Raising a lower bound for paired electrons, a few operators at a time: three C–C σ bonds and one C–S π bond of the molecule CC(C)C=S with its C2–C4 bond stretched to 3.10 Å

The molecule C₄H₈S (SMILES CC(C)C=S, with its heavy atoms numbered from the left), with its C2–C4 bond stretched from 1.49 to 3.10 Å. Bond lengths in Å: C1–C2, C2–C3 1.53; C4–S 1.61. We keep 8 electrons in 8 localized RHF/6-31G orbitals, and freeze the other 40. Filled in the mean field: 1 = σ(C1–C2), 2 = σ(C2–C3), 3 = σ(C2–C4), 4 = π(C4–S). Empty: 5 = π*(C4–S), 6 = σ*(C2–C4), 7 = σ*(C1–C2), 8 = σ*(C2–C3).

We keep only the states in which every orbital is empty or holds a pair (seniority zero), so that each orbital is a pseudospin. Let b_p remove the pair from orbital p, and n_p = b_p†b_p. Operators on different orbitals commute, b_p b_p = 0 and b_p b_p† = 1 − n_p. Then H = Σ ε_p n_p + Σ_(p<q) [V_pq n_p n_q + K_pq (b_p†b_q + b_q†b_p)], where ε is the energy of a pair, V the repulsion of two pairs and K the exchange integral. It is defined by these rounded values, in millihartree, and any others are zero.
ε1 = −5233, ε2 = −5233, ε3 = −4349, ε4 = −3274, ε5 = −3181, ε6 = −4413, ε7 = −3459, ε8 = −3459
V12 = 1572, V13 = 954, V14 = 506, V15 = 570, V16 = 1502, V17 = 2179, V18 = 1559, V23 = 954, V24 = 506, V25 = 570, V26 = 1502, V27 = 1559, V28 = 2179, V34 = 1092, V35 = 1458, V36 = 1194, V37 = 937, V38 = 937, V45 = 1325, V46 = 839, V47 = 503, V48 = 503, V56 = 1016, V57 = 565, V58 = 565, V67 = 1480, V68 = 1480, V78 = 1550
K12 = 15, K13 = 8, K16 = 24, K17 = 153, K18 = 18, K23 = 8, K26 = 24, K27 = 18, K28 = 153, K34 = 15, K35 = 41, K36 = 118, K37 = 7, K38 = 7, K45 = 113, K46 = 4, K56 = 10, K67 = 24, K68 = 24, K78 = 20

E₀ is the lowest energy of this H for 4 pairs. Leaving out states can only raise the energy, so a lower bound for this H is not one for the whole active space. ⟨H⟩ is linear in the moments, the expectation values of normal-ordered products. As H is real, we can take the state to be real, so that a product and its adjoint have the same moment. Minimizing ⟨H⟩ over all values of the moments that meet a chosen set of necessary conditions is a semidefinite program, and gives a lower bound (the moment or sum-of-squares hierarchy, or bootstrap).

The conditions that we impose are:
- Products of occupations have the moments of some probability distribution over determinants with 4 pairs. Any other moment has the box bounds ±0.5.
- The square O†O has ⟨O†O⟩ ≥ 0 for every real combination O of the operators in a chosen basis, so that their moment matrix ⟨A†B⟩ is positive semidefinite. The basis can hold products of b, b† and n on up to two orbitals. The matrix has a block for each change in the number of pairs: b (with nb), b† (with nb†), b†b (with 1, n and nn), bb and b†b†. A moment enters the program when it first appears in H or in a condition, so a larger basis can bring new unknowns. So we test a candidate on the known part of its matrix, leaving out the operators whose products with it are new moments.

This H is small enough to diagonalize, so we do that first. To make a trial state, we take the main kets of the exact lowest state, and optimize and round their amplitudes. This trial state, which we don't normalize, gives an upper bound. Its kets list the orbitals that hold a pair.
ψ = 100|1 2 3 4⟩ − 18|1 2 3 5⟩ − 15|1 2 4 6⟩ − 9|2 3 4 7⟩ − 9|1 3 4 8⟩ − 5|1 2 4 5⟩ + 3|1 2 5 6⟩ + 2|2 3 5 7⟩ + 2|1 3 5 8⟩ + |2 4 6 7⟩ + |1 4 6 8⟩
Its energy is U ≈ −12571.710, and its correlation energy, counted from its first ket, is 67. The orbitals hold 1.98, 1.98, 1.95, 1.94, 0.07, 0.04, 0.02 and 0.02 electrons. By the gap we mean U minus the lower bound, and by a gain or loss a rise or fall of the lower bound. We also use E₀ to judge our progress and decide when to stop.

We start with an empty basis. The bound is then −13309.

At each step we look for single operators or small groups that would rule out the current minimizer, and shortlist them, mainly by cheap estimates that use ψ. We try each candidate by solving again, and keep the one that raises the bound most per operator. Those that we show or work through are picked afterwards: the winner, and a sample that favours large gains and violations. Choices are made before rounding, and ties or very near ties are broken arbitrarily. Gains, losses and computed bounds follow from the rounded gaps, so a very small gain or loss shows as zero. Moments, matrix entries, weights and other diagnostics are each rounded from unrounded values, so they can disagree in the last digits, or show as zero when small. Numbers are computed in floating point unless they are called proved. Proved bounds are rounded outwards, and the windows between them come from the printed numbers, as do percentages. By the minimizer we mean the optimal moments, taken near their analytic centre if they aren't unique.

The dual solution is a certificate: it writes ⟨H⟩ as the bound plus nonnegative terms, such as weighted squares. A term's slack is its value in ψ, so the slacks add up to the gap and show where the bound, or ψ, falls short. In a tight certificate, an operator's square can therefore have a large weight only if the operator nearly annihilates ψ. A certificate's split into squares isn't unique, so squares that we quote in different places can come from different splits.

Step 1. The gap is 737. We try 13 candidates, and show 10.
Terms with most slack, taking at most one from each block: 306(0.5 + ⟨b1†b7⟩) has 126; 306(0.5 + ⟨b2†b8⟩) has 126.
(a) The minimizer has ⟨b1†b7⟩ = −0.5 (−0.09 in ψ; coefficient 306 in ⟨H⟩, counting every term with this moment), ⟨n1⟩ = 1, ⟨n7⟩ = 0 and ⟨n1n7⟩ = 0. For O = b1†b7 + 0.4 n1,
⟨O†O⟩ = [⟨n7⟩ − ⟨n1n7⟩] + 0.16⟨n1⟩ + 0.8⟨b1†b7⟩ = 0.00 + 0.16 − 0.40 = −0.24, against 0.10 in ψ.
Adding n1 and b1†b7 would constrain ⟨b1†b7⟩, whose box-bound term has slack 126. They gain 139.
(b) The minimizer has ⟨b6†b7⟩ = −0.5 (0.00 in ψ; coefficient 48 in ⟨H⟩), ⟨b1†b6⟩ = −0.5 (0.00 in ψ; coefficient 48 in ⟨H⟩) and ⟨n6⟩ = 0. For O = b6 + b7 + 0.6 b1,
⟨O†O⟩ = ⟨n6⟩ + ⟨n7⟩ + 0.36⟨n1⟩ + 2⟨b6†b7⟩ + 1.2⟨b1†b6⟩ + 1.2⟨b1†b7⟩ = 0.00 + 0.00 + 0.36 − 1.00 − 0.60 − 0.60 = −1.84, against 0.28 in ψ.
Adding b1, b6 and b7 would constrain ⟨b1†b7⟩, ⟨b1†b6⟩ and ⟨b6†b7⟩, whose box-bound terms have slack 126 + 24 + 24 = 174. They gain 187.
(c) For O = b7 + 0.4 b1,
⟨O†O⟩ = ⟨n7⟩ + 0.16⟨n1⟩ + 0.8⟨b1†b7⟩ = 0.00 + 0.16 − 0.40 = −0.24, against 0.10 in ψ.
Adding b1 and b7 would constrain ⟨b1†b7⟩, whose box-bound term has slack 126. They gain 139.
Gains from other candidates: n2 and b2†b8 → 139; b6, b7 and b8 → 68; b1†, b2† and b3† → 31; b7† and n7b1† → 139; b8† and n8b2† → 139; n2b8† and n8b2† → 139; n7b8† and n8b7† → 20.
We keep n1 and b1†b7. To see why b1†b7 and n1 go together, note that b1†b7|2 3 4 7⟩ = n1|1 2 3 4⟩. These kets have amplitudes −9 and 100 in ψ, so they cancel in b1†b7 + 0.09 n1. Its square averages to 0.00012 in ψ, against 0.0080 for b1†b7 alone. The new certificate has n1 in the square of b1†b7 + 0.09 n1, with weight 1754, and its cross terms with n1 supply all of the coefficient 306 of ⟨b1†b7⟩ in ⟨H⟩.

Step 2. The gap is 598. We try 12 candidates, and show 10.
(a) The minimizer has ⟨b1†b8⟩ = −0.5 (0.00 in ψ; coefficient 36 in ⟨H⟩), ⟨n1⟩ = 0.99, ⟨n8⟩ = 0 and ⟨n1n8⟩ = 0. For O = b1†b8 + 0.4 n1,
⟨O†O⟩ = [⟨n8⟩ − ⟨n1n8⟩] + 0.16⟨n1⟩ + 0.8⟨b1†b8⟩ = 0.00 + 0.16 − 0.40 = −0.24, against 0.16 in ψ.
Adding b1†b8 would bring in the new moment ⟨n1b7†b8⟩, and constrain ⟨b7†b8⟩ and ⟨b1†b8⟩, whose box-bound terms have slack 20 + 18 = 38. It gains 18.
(b) The minimizer has ⟨b2†b8⟩ = −0.5 (−0.09 in ψ; coefficient 306 in ⟨H⟩), ⟨n2⟩ = 1 and ⟨n2n8⟩ = 0. For O = b2†b8 + 0.4 n2,
⟨O†O⟩ = [⟨n8⟩ − ⟨n2n8⟩] + 0.16⟨n2⟩ + 0.8⟨b2†b8⟩ = 0.00 + 0.16 − 0.40 = −0.24, against 0.10 in ψ.
Adding n2 and b2†b8 would bring in the new moments ⟨n1b2†b8⟩, ⟨n2b1†b7⟩ and ⟨b1†b8†b2b7⟩, and constrain ⟨b2†b8⟩, whose box-bound term has slack 126. They gain 140, though neither helps alone.
(c) For O = n8b2† + 0.4 b8†,
⟨O†O⟩ = [⟨n8⟩ − ⟨n2n8⟩] + 0.16[1 − ⟨n8⟩] + 0.8⟨b2†b8⟩ = 0.00 + 0.16 − 0.40 = −0.24, against 0.10 in ψ.
Adding b8† and n8b2† would constrain ⟨b2†b8⟩, whose box-bound term has slack 126. They gain 140.
Gains from other candidates: b1†b3 → 7; b1†b6 → 24; b8†b2 and n8 → 140; b2, b6 and b8 → 187; b6, b7 and b8 → 68; b1†, b2† and b3† → 31; n2b8† and n8b2† → 140.
We keep n2 and b2†b8. Note that b2†b8|1 3 4 8⟩ = n2|1 2 3 4⟩. These kets have amplitudes −9 and 100 in ψ, so they cancel in b2†b8 + 0.09 n2. Its square averages to 0.00012 in ψ, against 0.0080 for b2†b8 alone. The new certificate has n2 in the square of b2†b8 + 0.09 n2, with weight 1754, and its cross terms with n2 supply all of the coefficient 306 of ⟨b2†b8⟩ in ⟨H⟩.

Step 3. The gap is 458. We try 13 candidates, and show 9.
Terms with most slack: 236(0.5 + ⟨b3†b6⟩) has 84; 226(0.5 + ⟨b4†b5⟩) has 73; 82(0.5 + ⟨b3†b5⟩) has 37.
(a) The minimizer has ⟨b3†b4⟩ = −0.5 (0.01 in ψ; coefficient 30 in ⟨H⟩), ⟨b3†b5⟩ = −0.5 (−0.05 in ψ; coefficient 82 in ⟨H⟩), ⟨b4†b5⟩ = −0.5 (−0.17 in ψ; coefficient 226 in ⟨H⟩), ⟨n3⟩ = 1, ⟨n4⟩ = 1 and ⟨n5⟩ = 0. For O = b3† + b4† + 0.6 b5†,
⟨O†O⟩ = [1 − ⟨n3⟩] + [1 − ⟨n4⟩] + 0.36[1 − ⟨n5⟩] + 2⟨b3†b4⟩ + 1.2⟨b3†b5⟩ + 1.2⟨b4†b5⟩ = 0.00 + 0.00 + 0.36 − 1.00 − 0.60 − 0.60 = −1.84, against 0.15 in ψ.
Adding b3†, b4† and b5† would constrain ⟨b4†b5⟩, ⟨b3†b5⟩ and ⟨b3†b4⟩, whose box-bound terms have slack 73 + 37 + 15 = 125. They gain 146.
(b) The minimizer has ⟨b3†b6⟩ = −0.5 (−0.15 in ψ; coefficient 236 in ⟨H⟩), ⟨n6⟩ = 0 and ⟨n3n6⟩ = 0. For O = b3†b6 + 0.4 n3,
⟨O†O⟩ = [⟨n6⟩ − ⟨n3n6⟩] + 0.16⟨n3⟩ + 0.8⟨b3†b6⟩ = 0.00 + 0.16 − 0.40 = −0.24, against 0.061 in ψ.
Adding n3 and b3†b6 would bring in 6 new moments, and constrain ⟨b3†b6⟩, whose box-bound term has slack 84. They gain 100, though neither helps alone.
(c) For O = n6b3† + 0.4 n3b6†,
⟨O†O⟩ = [⟨n6⟩ − ⟨n3n6⟩] + 0.16[⟨n3⟩ − ⟨n3n6⟩] + 0.8⟨b3†b6⟩ = 0.00 + 0.16 − 0.40 = −0.24, against 0.061 in ψ.
Adding n3b6† and n6b3† would constrain ⟨b3†b6⟩, whose box-bound term has slack 84. They gain 100.
Gains from other candidates: b1†b2 → 15; b1†b6 → 23; b1†b8 → 15; b2†b1 → 15; b2†b6 → 23; b3 and b6 → 100.
We keep n3 and b3†b6. Note that b3†b6|1 2 4 6⟩ = n3|1 2 3 4⟩. These kets have amplitudes −15 and 100 in ψ, so they cancel in b3†b6 + 0.15 n3. Its square averages to 0.00005 in ψ, against 0.022 for b3†b6 alone. The new certificate has n3 in the square of b3†b6 + 0.15 n3, with weight 796, and its cross terms with n3 supply all of the coefficient 236 of ⟨b3†b6⟩ in ⟨H⟩.

In tables, O combines the new operators, and perhaps some already in the basis, so that its square has a negative average at the minimizer.

Step 4. The gap is 358. We try 22 candidates, and show 10.
The off-diagonal moments that lower the minimizer's energy most, relative to ψ, are ⟨b4†b5⟩ = −0.5 (−0.17 in ψ; coefficient 226 in ⟨H⟩), ⟨b3†b5⟩ = −0.5 (−0.05 in ψ; coefficient 82 in ⟨H⟩) and ⟨b1†b6⟩ = −0.5 (0.00 in ψ; coefficient 48 in ⟨H⟩).
The minimizer has ⟨b2†b3⟩ = −0.5 (0.00 in ψ; coefficient 16 in ⟨H⟩), ⟨n2⟩ = 0.99, ⟨n3⟩ = 0.98 and ⟨n2n3⟩ = 0.98. For O = b2†b3 + 0.4 n2,
⟨O†O⟩ = [⟨n3⟩ − ⟨n2n3⟩] + 0.16⟨n2⟩ + 0.8⟨b2†b3⟩ = 0.00 + 0.16 − 0.40 = −0.24, against 0.17 in ψ.
Adding b2†b3 would bring in the new moments ⟨n1b2†b3⟩, ⟨b1†b3†b2b7⟩ and ⟨n2b3†b8⟩, and constrain ⟨b2†b3⟩ and ⟨b3†b8⟩, whose box-bound terms have slack 8 + 7 = 15. It gains 8.
Other candidates:
add | O | ⟨O†O⟩ | in ψ | gain
b1†b2 | b1†b2 + 0.8 n1 − 0.5 n2 | −0.70 | 0.10 | 15
b1†b3 | b1†b3 + 0.4 n1 | −0.24 | 0.17 | 8
b3†b5 | b3†b5 + 0.4 n3 | −0.24 | 0.12 | 38
n4, b4†b5 | b4†b5 + 0.4 n4 | −0.24 | 0.047 | 87
b4, b5 | b5 + 0.4 b4 | −0.24 | 0.049 | 87
b3†, b4†, b5† | b3† + b4† + 0.6 b5† | −1.8 | 0.15 | 128
b4†, b5† | b4† + 0.4 b5† | −0.24 | 0.046 | 87
b5†, n5b4† | n5b4† + 0.4 b5† | −0.24 | 0.046 | 87
n4b5†, n5b4† | n5b4† + 0.4 n4b5† | −0.24 | 0.046 | 87
We keep n4 and b4†b5. Note that b4†b5|1 2 3 5⟩ = n4|1 2 3 4⟩. These kets have amplitudes −18 and 100 in ψ, so they cancel in b4†b5 + 0.18 n4. Its square averages to 0.00012 in ψ, against 0.032 for b4†b5 alone. The new certificate has n4 in the square of b4†b5 + 0.21 n4 + …, with weight 528, and its cross terms with n4 supply all of the coefficient 226 of ⟨b4†b5⟩ in ⟨H⟩.

Step 5. The gap is 270.8. We try 25 candidates, and show 8.
Terms with most slack: 82(0.5 + ⟨b3†b5⟩) has 37; 48(0.5 + ⟨b1†b6⟩) has 24; 48(0.5 + ⟨b2†b6⟩) has 24.
The minimizer has ⟨b6†b8⟩ = −0.5 (0.00 in ψ; coefficient 48 in ⟨H⟩), ⟨b1†b6⟩ = −0.5 (0.00 in ψ; coefficient 48 in ⟨H⟩), ⟨b1†b8⟩ = −0.5 (0.00 in ψ; coefficient 36 in ⟨H⟩), ⟨n1⟩ = 0.99, ⟨n6⟩ = 0.03 and ⟨n8⟩ = 0.01. For O = b6 + b8 + 0.6 b1,
⟨O†O⟩ = ⟨n6⟩ + ⟨n8⟩ + 0.36⟨n1⟩ + 2⟨b6†b8⟩ + 1.2⟨b1†b6⟩ + 1.2⟨b1†b8⟩ = 0.03 + 0.01 + 0.36 − 1.00 − 0.60 − 0.60 = −1.80, against 0.39 in ψ.
Adding b1, b6 and b8 would constrain ⟨b1†b6⟩, ⟨b6†b8⟩ and ⟨b1†b8⟩, whose box-bound terms have slack 24 + 24 + 18 = 66. They gain 54.3.
Other candidates:
add | O | ⟨O†O⟩ | in ψ | gain
b3†b1 | b3†b1 + 0.8 n3 − 0.6 n1 | −0.72 | 0.077 | 7.8
b3†b4 | b3†b4 + 0.4 n3 | −0.25 | 0.19 | 15.0
b3†b5 | b3†b5 + 0.4 n3 | −0.21 | 0.12 | 25.8
b4†b3 | b4†b3 + 0.4 n4 | −0.25 | 0.19 | 15.0
b4†b6 | b4†b6 + 0.4 n4 | −0.21 | 0.15 | 3.2
b6, b7, b8 | b6 + b7 + b8 | −3.0 | 0.04 | 66.7
b1†, b2†, b6† | b1† + b2† + 0.6 b6† | −1.8 | 0.37 | 54.5
We keep b3†b5. The new certificate has b3†b5 in the square of b3†b5 + 0.23 n3 + 0.06 b3†b6, with weight 179, and its cross terms with b3†b5 supply all of the coefficient 82 of ⟨b3†b5⟩ in ⟨H⟩.

Step 6. The gap is 245.0. We try 27 candidates, and show 8.
(a) The minimizer has ⟨b3†b4⟩ = −0.5 (0.01 in ψ; coefficient 30 in ⟨H⟩), ⟨n3⟩ = 0.96, ⟨n4⟩ = 0.96 and ⟨n3n4⟩ = 0.96. For O = b4†b3 + 0.4 n4,
⟨O†O⟩ = [⟨n3⟩ − ⟨n3n4⟩] + 0.16⟨n4⟩ + 0.8⟨b3†b4⟩ = 0.00 + 0.15 − 0.40 = −0.25, against 0.19 in ψ.
Adding b4†b3 would bring in 4 new moments, and constrain ⟨b3†b4⟩, whose box-bound term has slack 15. It gains 15.0.
(b) The minimizer has ⟨b6†b7⟩ = −0.5 (0.00 in ψ; coefficient 48 in ⟨H⟩), ⟨b6†b8⟩ = −0.5 (0.00 in ψ; coefficient 48 in ⟨H⟩), ⟨b7†b8⟩ = −0.5 (0.00 in ψ; coefficient 40 in ⟨H⟩), ⟨n6⟩ = 0.04, ⟨n7⟩ = 0.01 and ⟨n8⟩ = 0.01. For O = b6 + b7 + b8,
⟨O†O⟩ = ⟨n6⟩ + ⟨n7⟩ + ⟨n8⟩ + 2⟨b6†b7⟩ + 2⟨b6†b8⟩ + 2⟨b7†b8⟩ = 0.04 + 0.01 + 0.01 − 1.00 − 1.00 − 1.00 = −2.94, against 0.04 in ψ.
Adding b6, b7 and b8 would constrain ⟨b6†b7⟩, ⟨b6†b8⟩ and ⟨b7†b8⟩, whose box-bound terms have slack 24 + 24 + 20 = 68. They gain 66.5.
(c) The minimizer has ⟨b1†b2⟩ = −0.5 (0.00 in ψ; coefficient 30 in ⟨H⟩), ⟨n1⟩ = 0.99, ⟨n2⟩ = 0.99 and ⟨n1n2⟩ = 0.98. For O = b2†b1 + 0.8 n2 − 0.5 n1,
⟨O†O⟩ = [⟨n1⟩ − ⟨n1n2⟩] + 0.64⟨n2⟩ + 0.25⟨n1⟩ + 1.6⟨b1†b2⟩ − 0.8⟨n1n2⟩ = 0.01 + 0.63 + 0.25 − 0.80 − 0.78 = −0.69, against 0.10 in ψ.
Adding b2†b1 would bring in 6 new moments, and constrain ⟨b1†b8⟩ and ⟨b1†b2⟩, whose box-bound terms have slack 18 + 15 = 33. It gains 14.7.
Gains from other candidates: b1†b2 → 14.7; b1†b3 → 7.8; b2†b6 → 20.0; b3†b4 → 15.0; b5†b3 → 6.0.
We keep b6, b7 and b8.

Step 7. The gap is 178.5. We try 31 candidates, and show 12.
Terms with most slack: 48(0.5 + ⟨b1†b6⟩) has 24; 48(0.5 + ⟨b2†b6⟩) has 24.
(a) The minimizer has ⟨b1†b2⟩ = −0.5 (0.00 in ψ; coefficient 30 in ⟨H⟩), ⟨n1⟩ = 0.99, ⟨n2⟩ = 0.99 and ⟨n1n2⟩ = 0.98. For O = n1b2† + n2b1†,
⟨O†O⟩ = [⟨n1⟩ − ⟨n1n2⟩] + [⟨n2⟩ − ⟨n1n2⟩] + 2⟨b1†b2⟩ = 0.01 + 0.01 − 1.00 = −0.98, against 0.02 in ψ.
Adding n1b2† and n2b1† would constrain ⟨b1†b2⟩, whose box-bound term has slack 15. They gain 14.8.
(b) The minimizer has ⟨b1†b6⟩ = −0.5 (0.00 in ψ; coefficient 48 in ⟨H⟩), ⟨b2†b6⟩ = −0.5 (0.00 in ψ; coefficient 48 in ⟨H⟩) and ⟨n6⟩ = 0.05. For O = b6 + 0.5 b1 + 0.5 b2,
⟨O†O⟩ = ⟨n6⟩ + 0.25⟨n1⟩ + 0.25⟨n2⟩ + ⟨b1†b6⟩ + ⟨b2†b6⟩ + 0.5⟨b1†b2⟩ = 0.05 + 0.25 + 0.25 − 0.50 − 0.50 − 0.25 = −0.70, against 0.52 in ψ.
Adding b1 and b2 would constrain ⟨b1†b6⟩, ⟨b2†b6⟩, ⟨b1†b8⟩, ⟨b2†b7⟩ and ⟨b1†b2⟩, whose box-bound terms have slack 24 + 24 + 18 + 18 + 15 = 99. They gain 78.7, and separately they gain 32.0 and 32.0.
(c) The minimizer has ⟨n3b5†b6⟩ = −0.5 (0.00 in ψ; coefficient 0 in ⟨H⟩) and ⟨n3n5⟩ = 0. For O = b6 + n3b5,
⟨O†O⟩ = ⟨n6⟩ + ⟨n3n5⟩ + 2⟨n3b5†b6⟩ = 0.05 + 0.00 − 1.00 = −0.95, against 0.05 in ψ.
Adding n3b5 would bring in the new moments ⟨n3b5†b7⟩ and ⟨n3b5†b8⟩, and constrain ⟨n3b5†b6⟩, whose box-bound term has slack 10. It gains 10.0.
Gains from other candidates: b1†b6 → 19.4; b4†b3 → 15.0; b6†b3 → 7.5; b6†b5 → 10.0; b1 → 32.0; b1, b2 and b3 → 112.7; b2 → 32.0; b5 → 8.1; b3†b5† and b4†b5† → 16.4.
We keep b1 and b2. Note that b7|2 3 4 7⟩ = b1|1 2 3 4⟩. These kets have amplitudes −9 and 100 in ψ, so they cancel in b7 + 0.09 b1. Its square averages to 0.00012 in ψ, against 0.0080 for b7 alone. The new certificate has b1 in the square of b7 + 0.16 b6 + 0.12 b1 + 0.12 b8 + …, with weight 1267, and its cross terms with b1 supply all of the coefficient 36 of ⟨b1†b8⟩ in ⟨H⟩.

Step 8. The gap is 99.8. We try 31 candidates, and show 11.
Terms with most slack: 30(0.5 + ⟨b3†b4⟩) has 15; the square of b6 + 0.29 b7 + 0.29 b8 + 0.26 b1 + … with weight 95 has 12.
(a) The minimizer has ⟨b3†b4⟩ = −0.5 (0.01 in ψ; coefficient 30 in ⟨H⟩), ⟨n3⟩ = 0.95, ⟨n4⟩ = 0.95, ⟨n5⟩ = 0.05, ⟨n3n5⟩ = 0, ⟨n4n5⟩ = 0 and ⟨n5b3†b4⟩ = 0.05. For O = b3†b5† + b4†b5†,
⟨O†O⟩ = [1 − ⟨n3⟩ − ⟨n5⟩ + ⟨n3n5⟩] + [1 − ⟨n4⟩ − ⟨n5⟩ + ⟨n4n5⟩] + 2[⟨b3†b4⟩ − ⟨n5b3†b4⟩] = 0.00 + 0.00 − 1.10 = −1.10, against 0.02 in ψ.
Adding b3†b5† and b4†b5† would constrain ⟨b3†b4⟩, whose box-bound term has slack 15. They gain 16.5.
(b) The minimizer has ⟨b3†b7⟩ = −0.5 (0.00 in ψ; coefficient 14 in ⟨H⟩), ⟨b3†b8⟩ = −0.5 (0.00 in ψ; coefficient 14 in ⟨H⟩), ⟨n7⟩ = 0.01, ⟨n8⟩ = 0.01 and ⟨b7†b8⟩ = 0.00. For O = b7 + b8 + 0.8 b3,
⟨O†O⟩ = ⟨n7⟩ + ⟨n8⟩ + 0.64⟨n3⟩ + 2⟨b7†b8⟩ + 1.6⟨b3†b7⟩ + 1.6⟨b3†b8⟩ = 0.01 + 0.01 + 0.61 + 0.00 − 0.80 − 0.80 = −0.97, against 0.64 in ψ.
Adding b3 would constrain ⟨b1†b3⟩, ⟨b2†b3⟩, ⟨b3†b7⟩ and ⟨b3†b8⟩, whose box-bound terms have slack 8 + 8 + 7 + 7 = 30. It gains 34.0.
Gains from other candidates: b1†b2 → 7.7; b3†b4 → 15.0; b3†b8 → 5.9; b4†b6 → 2.2; b6†b3 → 10.0; n1b2 → 6.4; n3b5 → 10.0; b1†, b2† and b3† → 23.3; n3b4† and n4b3† → 15.0.
We keep b3.

Step 9. The gap is 65.8. We try 31 candidates, and show 7.
Terms with most slack: 30(0.5 + ⟨b3†b4⟩) has 15; the square of b6 + 0.33 b3 + 0.21 b7 + 0.21 b8 + … with weight 172 has 12; 20(0.5 + ⟨n3b5†b6⟩) has 10.
Off the diagonal, the energy is lowered most by ⟨b3†b4⟩ = −0.5 (0.01 in ψ; coefficient 30 in ⟨H⟩), ⟨b1†b2⟩ = −0.5 (0.00 in ψ; coefficient 30 in ⟨H⟩), ⟨b3†b5⟩ = −0.19 (−0.05 in ψ; coefficient 82 in ⟨H⟩) and ⟨b3†b6⟩ = −0.19 (−0.15 in ψ; coefficient 236 in ⟨H⟩).
add | O | ⟨O†O⟩ | in ψ | gain
b3†b4 | b3†b4 + 0.4 n3 | −0.25 | 0.19 | 15.0
b4†b6 | b4†b6 + 0.4 n4 | −0.21 | 0.15 | 2.5
b5†b6 | b5†b6 + 0.4 n3 | −0.25 | 0.18 | 10.0
n3b5 | b6 + n3b5 | −1.0 | 0.05 | 10.0
b3†, n3b4† | b3† + n3b4† | −1.0 | 0.07 | 14.8
n3b4†, n4b3† | n3b4† + n4b3† | −1.0 | 0.07 | 15.0
b3†b5†, b4†b5† | b3†b5† + b4†b5† | −1.1 | 0.02 | 16.1
We keep b3†b4.

Step 10. The gap is 50.8. We try 31 candidates, and show 10.
(a) The minimizer has ⟨b1†b2⟩ = −0.5 (0.00 in ψ; coefficient 30 in ⟨H⟩), ⟨n1⟩ = 0.99, ⟨n2⟩ = 0.99 and ⟨n1n2⟩ = 0.99. For O = n1b2† + n2b1†,
⟨O†O⟩ = [⟨n1⟩ − ⟨n1n2⟩] + [⟨n2⟩ − ⟨n1n2⟩] + 2⟨b1†b2⟩ = 0.00 + 0.00 − 1.00 = −1.00, against 0.02 in ψ.
Adding n1b2† and n2b1† would constrain ⟨b1†b2⟩, whose box-bound term has slack 9. They gain 10.8.
(b) The minimizer has ⟨n3b5†b6⟩ = −0.5 (0.00 in ψ; coefficient 0 in ⟨H⟩), ⟨n3⟩ = 0.96, ⟨n5⟩ = 0.04 and ⟨n5n6⟩ = 0.04. For O = b6†b5 + 0.4 n3,
⟨O†O⟩ = [⟨n5⟩ − ⟨n5n6⟩] + 0.16⟨n3⟩ + 0.8⟨n3b5†b6⟩ = 0.00 + 0.15 − 0.40 = −0.25, against 0.19 in ψ.
Adding b6†b5 would bring in 7 new moments, and constrain ⟨n3b5†b6⟩, whose box-bound term has slack 10. It gains 20.0.
(c) The minimizer has ⟨b1†b3⟩ = −0.49 (0.00 in ψ; coefficient 16 in ⟨H⟩) and ⟨n1n3⟩ = 0.96. For O = b3†b1 + 0.8 n3 − 0.6 n1,
⟨O†O⟩ = [⟨n1⟩ − ⟨n1n3⟩] + 0.64⟨n3⟩ + 0.36⟨n1⟩ + 1.6⟨b1†b3⟩ − 0.96⟨n1n3⟩ = 0.03 + 0.61 + 0.36 − 0.78 − 0.92 = −0.70, against 0.077 in ψ.
Adding b3†b1 would bring in 9 new moments. It gains 1.9.
Gains from other candidates: b1†b2 → 10.7; b2†b1 → 10.7; b6†b4 → 13.9; b5 → 10.0; n3b5 → 10.0; b3b4, b3b5 and b3b6 → 27.3; b3b5 and b3b6 → 10.0.
We keep b6†b5.

Step 11. The gap is 30.8. We try 31 candidates, and show 12.
Terms with most slack: the square of b6 + 0.34 b3 + 0.29 b7 + 0.29 b8 + … with weight 98 has 13; 14(0.5 + ⟨b1†b2⟩) has 7.
(a) The minimizer has ⟨b4†b6⟩ = −0.5 (0.00 in ψ; coefficient 8 in ⟨H⟩), ⟨n4⟩ = 0.96, ⟨n6⟩ = 0.01 and ⟨n4n6⟩ = 0. For O = b4†b6 + 0.4 n4,
⟨O†O⟩ = [⟨n6⟩ − ⟨n4n6⟩] + 0.16⟨n4⟩ + 0.8⟨b4†b6⟩ = 0.01 + 0.15 − 0.40 = −0.24, against 0.15 in ψ.
Adding b4†b6 would bring in 6 new moments. It gains 3.5.
(b) The minimizer has ⟨b1†b2⟩ = −0.5 (0.00 in ψ; coefficient 30 in ⟨H⟩), ⟨n1⟩ = 0.99, ⟨n2⟩ = 0.99 and ⟨n1n2⟩ = 0.99. For O = b1†b2 + 0.8 n1 − 0.5 n2,
⟨O†O⟩ = [⟨n2⟩ − ⟨n1n2⟩] + 0.64⟨n1⟩ + 0.25⟨n2⟩ + 1.6⟨b1†b2⟩ − 0.8⟨n1n2⟩ = 0.00 + 0.63 + 0.25 − 0.80 − 0.79 = −0.71, against 0.10 in ψ.
Adding b1†b2 would bring in 8 new moments. It gains 10.0.
(c) For O = b2†b1 + 0.8 n2 − 0.5 n1,
⟨O†O⟩ = [⟨n1⟩ − ⟨n1n2⟩] + 0.64⟨n2⟩ + 0.25⟨n1⟩ + 1.6⟨b1†b2⟩ − 0.8⟨n1n2⟩ = 0.00 + 0.63 + 0.25 − 0.80 − 0.79 = −0.71, against 0.10 in ψ.
Adding b2†b1 would bring in 8 new moments. It gains 10.0.
Gains from other candidates: b2†b3 → 3.2; b4 → 3.8; b4 and n3b6 → 4.0; n1b2 → 8.6; n2b1 → 8.6; n2b3 → 2.8; n3b1 → 2.2; b2† and n2b1† → 10.1; n1b2† and n2b1† → 10.1.
We keep b1†b2.

Step 12. The gap is 20.78. We try 33 candidates, and show 7.
Terms with most slack: 8.0(0.5 + ⟨b4†b6⟩) has 4.0; 7.1(0.5 + ⟨b2†b3⟩) has 3.5.
Off the diagonal, the energy is lowered most by ⟨b3†b5⟩ = −0.16 (−0.05 in ψ; coefficient 82 in ⟨H⟩), ⟨b1†b3⟩ = −0.5 (0.00 in ψ; coefficient 16 in ⟨H⟩) and ⟨b2†b3⟩ = −0.5 (0.00 in ψ; coefficient 16 in ⟨H⟩).
add | O | ⟨O†O⟩ | in ψ | gain
b1†b3 | b1†b3 + 0.4 n1 | −0.24 | 0.17 | 3.70
b2†b3 | b2†b3 + 0.4 n2 | −0.24 | 0.17 | 3.70
n5 | b3†b4 − 0.5 n5 − 0.4 b6†b5 | −0.017 | 0.0085 | 3.97
b6†b4 | n3 − 0.9 n4 + 0.5 b6†b4 | −0.22 | 0.30 | 4.06
n3n5 | b3†b4 − 0.9 n3n5 | −0.026 | 0.033 | 4.46
b4 | b6 + 0.4 b4 | −0.23 | 0.18 | 3.52
n2b3†, n3b2† | n2b3† + n3b2† | −1.0 | 0.03 | 3.68
We keep n3n5.

Step 13. The gap is 16.32. We try 32 candidates, and show 6.
Slack in each block or other part of the certificate, leaving out any that rounds to zero: box bounds 10.8, determinants 0.1, b†b 1.9, b 3.5.
add | O | ⟨O†O⟩ | in ψ | gain
b2†b3 | b2†b3 + 0.4 n2 | −0.24 | 0.17 | 3.57
b1†b3 | b1†b3 + 0.4 n1 | −0.24 | 0.17 | 3.57
b3†b2 | b3†b2 + 0.8 n3 − 0.6 n2 | −0.74 | 0.077 | 3.42
n3n6 | n3n6 + 0.7 b6†b5 | −0.045 | 0.016 | 0.40
n2b3 | b3 − 0.9 n2b3 + 0.4 b2 | −0.23 | 0.18 | 3.13
n2b3†, n3b2† | n2b3† + n3b2† | −1.0 | 0.03 | 3.52
We keep b2†b3.

Step 14. The gap is 12.75. We try 31 candidates, and show 10.
Terms with most slack: 8.0(0.5 + ⟨b4†b6⟩) has 4.0; 7.5(0.5 + ⟨b1†b3⟩) has 3.8; the square of b6 + 0.39 b7 + 0.36 b8 + 0.17 b3 + … with weight 388 has 2.5.
Off the diagonal, the energy is lowered most by ⟨b1†b3⟩ = −0.5 (0.00 in ψ; coefficient 16 in ⟨H⟩), ⟨b4†b6⟩ = −0.5 (0.00 in ψ; coefficient 8 in ⟨H⟩), ⟨b2†b6⟩ = −0.05 (0.00 in ψ; coefficient 48 in ⟨H⟩) and ⟨b4†b5⟩ = −0.182 (−0.175 in ψ; coefficient 226 in ⟨H⟩).
add | O | ⟨O†O⟩ | in ψ | gain
b1†b3 | b1†b3 + 0.4 n1 | −0.24 | 0.17 | 3.89
b3†b1 | b3†b1 + 0.8 n3 − 0.6 n1 | −0.74 | 0.077 | 3.71
b4†b6 | b4†b6 + 0.4 n4 | −0.24 | 0.15 | 3.45
b6†b4 | n3 − 0.9 n4 + 0.5 b6†b4 | −0.20 | 0.30 | 3.45
n3n6 | n3n6 + 0.7 b6†b5 | −0.038 | 0.016 | 0.34
b4 | b6 + 0.4 b4 | −0.22 | 0.18 | 3.53
n1b3 | b3 − 0.9 n1b3 + 0.4 b1 | −0.23 | 0.18 | 3.40
b1†, n1b3† | b1† + n1b3† | −1.0 | 0.03 | 3.79
b1†, n1b3†, n3b1† | n1b3† + 0.7 b1† + 0.7 n3b1† | −1.4 | 0.04 | 3.80
n1b3†, n3b1† | n1b3† + n3b1† | −1.0 | 0.03 | 3.80
We keep b1†b3.

With 21 operators added, the bound is −12580.57 and the gap is 8.86. We stop here to keep the program small.

Gains from completing one block: b†b → 7.53; b → 7.31; b† → 7.53; bb → 6.37; b†b† → 5.65.
Putting every allowed operator into the basis would leave a gap of 1.331.

To see which of the first 13 choices still matter, we take each out of the final basis in turn:
operators | gain when added | loss if removed now
n1, b1†b7 | 139 | 15.25
n2, b2†b8 | 140 | 0.82
n3, b3†b6 | 100 | 68.0
n4, b4†b5 | 87 | 92.9
b3†b5 | 25.8 | 47.6
b6, b7, b8 | 66.5 | 163.1
b1, b2 | 78.7 | 82.0
b3 | 34.0 | 21.8
b3†b4 | 15.0 | 31.4
b6†b5 | 20.0 | 15.02
b1†b2 | 10.0 | 10.67
n3n5 | 4.46 | 4.16
b2†b3 | 3.57 | 3.89

A cheaper search takes the candidate with the highest score per operator at each step, without trying the others. Let −v be the lowest eigenvalue that the candidate's block would have at the minimizer, and s the average in ψ of that eigenvector's square. From the same start, each score picks up to 14 operators, and stops sooner if it finds no candidate that fits. These are its picks, and the gap after each:
By the violation v: b6, b7 and b8 → 669; b1 → 488; b3 → 370; b2 → 181.6; b5 → 134.5; b4 → 32.6; b1†, b2† and b3† → 15.04; b4† → 8.79; n3b4† and n4b3† → 8.27.
By the relative violation v/(v + s): n7 and b7†b8 → 717; b7†b6 → 693; b6†b8 → 669; b7†b1 → 530; b1†b8 → 512; b1†b6 → 488; b7†b3 → 481; b3†b8 → 474; b1†b3 → 474; b3†b6 → 370; n1n7 → 370; b1†b7 → 368; n1n3 → 368.
By their product v²/(v + s): b6, b7 and b8 → 669; b5 → 659; b3 → 508; b1 and b2 → 134.5; b4 → 32.6; b1†, b2† and b3† → 15.04; b4† → 8.79; b5† → 8.27; b6† → 7.87.
The search above left 99.8 after 14 operators.

For a proof in whole numbers, we take the conditions that we chose, and leave out operators or split blocks wherever that loses little. We then search for whole numbers near their sum-of-squares certificate for 2⟨H⟩, by lattice reduction and simulated annealing. Each Gram matrix Z below is given by its lower triangle. It is positive semidefinite, since in Gaussian elimination every pivot is positive, and so Σ Z_AB ⟨A†B⟩ ≥ 0.

b2†b8: 1193
b1†b7: 0 1168
b4†b5: 0 0 849
b3†b4: 0 0 163 481
b3†b5: 0 0 221 138 446
b6†b5: 0 0 0 −333 55 299
b3†b6: 0 0 333 0 20 36 231
n3n5: 0 0 −138 −221 −142 118 −55 151
n3: 0 0 138 30 82 20 99 −57 63
n4: 0 0 88 0 0 0 0 27 −16 43
b1†b2: 19 0 0 0 0 0 0 0 0 0 40
n1: 0 109 0 0 0 0 −1 −8 0 −6 22 35
n2: 108 0 0 0 0 0 0 −4 0 −5 −20 −18 33
b2†b3: 0 0 0 −3 0 0 −17 3 −10 0 −5 0 8 29
b1†b3: 0 0 0 5 17 0 −20 −10 −8 0 0 8 0 0 28
Pivots: 1193, 1168, 849, 450, 368, 9.5, 79, 16, 1.7, 2.0, 40, 8.1, 0.02, 6.5, 4.1

b8: 2267
b7: 40 2242
b6: 48 48 898
b3: 14 14 137 21
b1: 36 197 48 8 20
b2: 198 36 48 8 8 20
Pivots: 2267, 2241, 896, 0.06, 0.15, 0.13

Subtract the averages of all these from 2⟨H⟩. For example, these coefficients of 2⟨H⟩ split as follows:
⟨b1†b2⟩: 60 = 44 (b†b) + 16 (b)
⟨b1†b3⟩: 32 = 16 (b†b) + 16 (b)
⟨b1†b7⟩: 612 = 218 (b†b) + 394 (b)
⟨b2†b8⟩: 612 = 216 (b†b) + 396 (b)
⟨b3†b4⟩: 60 = 60 (b†b)
⟨b3†b5⟩: 164 = 164 (b†b)
⟨b3†b6⟩: 472 = 198 (b†b) + 274 (b)
⟨b4†b5⟩: 452 = 452 (b†b)
⟨b4†b6⟩: 16 = 16 (remainder)
⟨b5†b6⟩: 40 = 40 (b†b)
The part of the remainder that has only occupations is −10521⟨n1⟩ − 10559⟨n2⟩ − 8839⟨n3⟩ − 7072⟨n4⟩ − 7956⟨n5⟩ − 9955⟨n6⟩ − 10328⟨n7⟩ − 10378⟨n8⟩ + 3220⟨n1n2⟩ + 1936⟨n1n3⟩ + 1024⟨n1n4⟩ + 1140⟨n1n5⟩ + 3004⟨n1n6⟩ + 5526⟨n1n7⟩ + 3118⟨n1n8⟩ + 1937⟨n2n3⟩ + 1022⟨n2n4⟩ + 1140⟨n2n5⟩ + 3004⟨n2n6⟩ + 3118⟨n2n7⟩ + 5551⟨n2n8⟩ + 2697⟨n3n4⟩ + 3325⟨n3n5⟩ + 2619⟨n3n6⟩ + 1874⟨n3n7⟩ + 1874⟨n3n8⟩ + 3499⟨n4n5⟩ + 1678⟨n4n6⟩ + 1006⟨n4n7⟩ + 1006⟨n4n8⟩ + 2331⟨n5n6⟩ + 1130⟨n5n7⟩ + 1130⟨n5n8⟩ + 2960⟨n6n7⟩ + 2960⟨n6n8⟩ + 3100⟨n7n8⟩ + 16⟨n1n3n5⟩ + 8⟨n2n3n5⟩ − 54⟨n3n4n5⟩.
Its lowest values on determinants are −25155 on n1n2n3n4, −25155 on n1n2n4n6, −25155 on n1n3n4n8, −25155 on n1n3n5n8, −25153 on n1n2n3n5 and −25152 on n1n2n5n6.
The rest is 16⟨b4†b6⟩ + 2⟨n1b3†b6⟩, which by the box bounds is at least −9.
So E₀ ≥ −25164/2. The computed bound was −12580.57, so this shorter proof gives up 1.43.

With the trial state, we have proved −12582.00 ≤ E₀ ≤ −12571.71, a window of 10.29, or 15% of ψ's correlation energy. Our earlier diagonalization gave E₀ ≈ −12573.04, so the lower bound is off by 8.96 and the upper by 1.33.